Ising chain of four spins with a mode that stretches one bond and shortens another

With Pauli matrices X, Y, Z, and no cut-off on the quanta, whose energy is the unit,
H = h + a†a + gV(a + a†), g = 0.4,
h = 0.25(X₁ + X₂ + X₃ + X₄) + 0.25(Z₁Z₂ + Z₂Z₃ + Z₃Z₄),
V = Z₁Z₂ − Z₂Z₃.
Enclose the lowest energy E.

Bounds are rounded outwards (lower ones down, upper ones up). Gaps come from the printed numbers.

h has the lowest level −1.190. With |A|² = A†A, dropping |a + gV|² leaves h − 0.16V² ≥ −1.523, where
V² = 2 − 2Z₁Z₃.
The bound ignores the commutators
C = [h, V] = −0.5i(Y₁Z₂ + Z₁Y₂ − Y₂Z₃ − Z₂Y₃),
D = [V, C] = −X₁ − X₃ − 2X₂ + 2Z₁X₂Z₃,
C†C = 1 + 0.5(X₁X₂ − Y₁Y₃ − Z₁Z₃ + X₂X₃).

Eigenstates have ⟨[H, Va]⟩ = ⟨(C − V)a − gV²⟩ = 0. Adding cg times this and its adjoint turns the square into |a + g(1 − c)V − gcC|², and leaves h − g²[(1 + c²)V² − c(1 − c)D + c²C†C]. Its lowest level, a lower bound on E for any c, is at least −1.450 at c = 0.15, −1.440 at 0.2, −1.437 at 0.25, −1.442 at 0.3 and −1.472 at 0.4 (near the best of eleven values tried, 9 ms in all). For c = 0.25 the operator is
h − 0.17V² + 0.03D − 0.01C†C = −0.35 + 0.22(X₁ + X₃) + 0.19X₂ + 0.25X₄ − 0.005(X₁X₂ − Y₁Y₃ + X₂X₃) + 0.25(Z₁Z₂ + Z₂Z₃ + Z₃Z₄) + 0.345Z₁Z₃ + 0.06Z₁X₂Z₃.

The adiabatic bound works with the coordinate q = (a + a†)/2 instead. The zero-point energy of an oscillator of frequency κ gives a†a ≥ (1 − κ²)q² − (1 − κ)/2, and what is left can be minimized at each q. The lowest level of h + 0.8qV is concave in q, so it lies above its chords, and its slope is at most 1.6 in size. At q = −1, −0.8, …, 1 it is at least −2.073, −1.79, −1.537, −1.341, −1.228, −1.19, −1.217, −1.325, −1.524, −1.782, −2.067. With κ = 0.4 the worst piece is −0.778 + 1.265q + 0.84q² − 0.3, at q ≈ −0.753, so E ≥ −1.555. A finer and wider grid gives −1.553 at κ = 0.4, and a coherent state at q = −0.05 gives E ≤ −1.190.

Ritz gives −1.309 with 1 quantum, −1.348 with 2 and −1.36022 with 4. From below, E ≥ x if every 16×16 pivot Fₙ = h + n − x − (n + 1)g²VFₙ₊₁⁻¹V is positive, where a completed square shows Fₙ ≥ n/2 for large n. With that and Ritz at 15 quanta, E is in [−1.3605491, −1.3605490] (40 ms). Relative to the shift from h's level (≈ 0.171) the gaps are 95% (square), 45% (commutator) and 113% (adiabatic).

uncertified means | h | V² | D | C†C
lowest level at c = 0 | −1.07 | 2.81 | 4.44 | 1.82
at c = 0.25 | −1.09 | 2.72 | 4.36 | 1.82
Ritz state, with ⟨a†a⟩ ≈ 0.19 | −1.01 | 2.52 | 3.09 | 1.82

As g varies, with the lower bounds on the left:
g | square | commutator (c) | adiabatic (κ) | E | coherent state
0.1 | −1.204 | −1.200 (0.25) | −1.211 (0.96) | [−1.197, −1.196] | −1.189
0.2 | −1.250 | −1.233 (0.25) | −1.266 (0.85) | [−1.218, −1.217] | −1.189
0.3 | −1.347 | −1.304 (0.25) | −1.365 (0.7) | [−1.265, −1.264] | −1.189
0.4 | −1.523 | −1.437 (0.25) | −1.553 (0.4) | [−1.361, −1.360] | −1.190
0.6 | −2.187 | −1.990 (0.25) | −2.311 (0.15) | [−1.899, −1.898] | −1.853
0.8 | −3.246 | −3.021 (0.1) | −3.422 (0.1) | [−2.952, −2.951] | −2.944